Smearing bounds for a quantum plasma of four species

Point charges Z fill space on a rigid background of charge density −3/(4πr_s³), with Coulomb forces, in Hartree units. We bound the ground-state energy per particle, ε, at r_s = 0.04, 0.3, 1.5 and 8.

Species | Fixed share | Z | Mass | Statistics
A | 0.3 | 1 | 1 | Fermi, two flavours
B | 0.1 | 3 | 2 | Bose
C | 0.1 | 4 | 3 | Bose
D | 0.5 | 5 | 5 | Fermi, two flavours

Bounds are rounded outwards (lower ones down, upper ones up) unless marked ≈, and each species' trial energy is rounded up. Gaps come from the printed numbers.

Following Lieb and Narnhofer, smear each charge over a radius R, with a share Q(y) of it within yR. By Newton's theorem that lowers the repulsion, and with the self-energies Z²α/R added the electrostatic energy is positive. Here α = (1 + ∫₀¹Q²/y² dy)/2. The background costs ZβR²/(2r_s³) more, with β = ∫₀¹y² dQ. The best R = r_s∛(Zα/β) bounds the potential energy by −cZ^(5/3)/r_s, where c = (3/2)∛(α²β).

(a) The density ∝ y³(1 + 5y³)(1 − y²) has Q = (132/113)y⁶ − (99/113)y⁸ + (440/113)y⁹ − (360/113)y¹¹, so Q²/y² = (17424/12769)y¹⁰ − (26136/12769)y¹² + (116160/12769)y¹³ + (9801/12769)y¹⁴ − (182160/12769)y¹⁵ + (193600/12769)y¹⁶ + (71280/12769)y¹⁷ − (316800/12769)y¹⁸ + (129600/12769)y²⁰. Then 2α = 1 + 1584/12769 − 26136/165997 + 58080/89383 + 3267/63845 − 11385/12769 + 193600/217073 + 3960/12769 − 316800/242611 + 43200/89383 = 2168330571/1876596085, and β = 99/113 − 396/565 + 360/113 − 3960/1469 = 4887/7345. So ∛(α/β) = 0.9540 and c ≤ 0.9084.

(b) The density ∝ (1 + y³)(1 − y²) has Q = (40/21)y³ − (8/7)y⁵ + (20/21)y⁶ − (5/7)y⁸, so Q²/y² = (1600/441)y⁴ − (640/147)y⁶ + (1600/441)y⁷ + (64/49)y⁸ − (240/49)y⁹ + (400/441)y¹⁰ + (80/49)y¹¹ − (200/147)y¹² + (25/49)y¹⁴. Then 2α = 1 + 320/441 − 640/1029 + 200/441 + 64/441 − 24/49 + 400/4851 + 20/147 − 200/1911 + 5/147 = 600524/441441, and β = 8/7 − 40/49 + 5/7 − 4/7 = 23/49. So ∛(α/β) = 1.132 and c ≤ 0.9017.

(c) The density ∝ y²(1 + y²)(1 − y) has Q = (168/43)y⁵ − (140/43)y⁶ + (120/43)y⁷ − (105/43)y⁸, so Q²/y² = (28224/1849)y⁸ − (47040/1849)y⁹ + (59920/1849)y¹⁰ − (68880/1849)y¹¹ + (43800/1849)y¹² − (25200/1849)y¹³ + (11025/1849)y¹⁴. Then 2α = 1 + 3136/1849 − 4704/1849 + 59920/20339 − 5740/1849 + 43800/24037 − 1800/1849 + 735/1849 = 327828/264407, and β = 120/43 − 105/43 + 280/129 − 84/43 = 73/129. So ∛(α/β) = 1.031 and c ≤ 0.9021.

The uniform ball has α = β = 3/5 and c = 9/10, the best of these. Here ⟨Z^(5/3)⟩ = 0.3 + 0.1 × 6.2403 + 0.1 × 10.079 + 0.5 × 14.620 = 9.2419, which one radius for all would raise to ∛(⟨Z²⟩²⟨Z⟩) = ∛(15.3² × 3.5) = 9.3573. Ideal Fermi seas bound the kinetic energy by (0.3 × 0.21481 + 0.5 × 0.060391)/r_s² ≈ 0.094639/r_s². From above, fermions take the best of a Fermi sea, a polarized one and a polarized determinant of Gaussians on a bcc lattice while bosons take a Bogoliubov state or a bcc crystal of Gaussians. The species are either mixed but independent, or apart in neutral domains, and the table has each one's energy per particle.

r_s | 0.04 | 0.3 | 1.5 | 8
ε ≥, uniform balls of one radius | −151.4 | −27.03 | −5.573 | −1.052
ε ≥, (a) | −150.8 | −26.94 | −5.555 | −1.048
ε ≥, (b) | −149.2 | −26.73 | −5.514 | −1.041
ε ≥, (c) | −149.3 | −26.74 | −5.517 | −1.041
ε ≥, uniform balls with R ∝ ∛Z | −148.8 | −26.68 | −5.504 | −1.039
A mixed | 129.3 (sea) | 1.72 (sea) | −0.039 (sea) | −0.030 (crystal)
B mixed | −21.9 (Bogoliubov) | −4.94 (crystal) | −1.350 (crystal) | −0.284 (crystal)
C mixed | −41.3 (Bogoliubov) | −11.04 (crystal) | −2.602 (crystal) | −0.521 (crystal)
D mixed | −135.5 (crystal) | −31.30 (crystal) | −7.115 (crystal) | −1.407 (crystal)
ε ≤, mixed | −35.2 | −16.73 | −3.964 | −0.793
A apart | 679.2 (sea) | 10.76 (sea) | 0.186 (sea) | −0.045 (crystal)
B apart | −46.0 (Bogoliubov) | −7.68 (crystal) | −2.726 (crystal) | −0.617 (crystal)
C apart | −81.8 (Bogoliubov) | −19.57 (crystal) | −5.075 (crystal) | −1.051 (crystal)
D apart | −140.8 (crystal) | −34.53 (crystal) | −7.914 (crystal) | −1.570 (crystal)
ε ≤, apart | 120.6 | −16.76 | −4.681 | −0.965
best gap/(0.9⟨Z^(5/3)⟩/r_s) | 55% | 36% | 15% | 7.1%

With each species in its own neutral domain, the kinetic bound becomes 0.36927/r_s², so ε ≥ 22.8 at r_s = 0.04. That exceeds the upper bound, so there they don't separate in that way.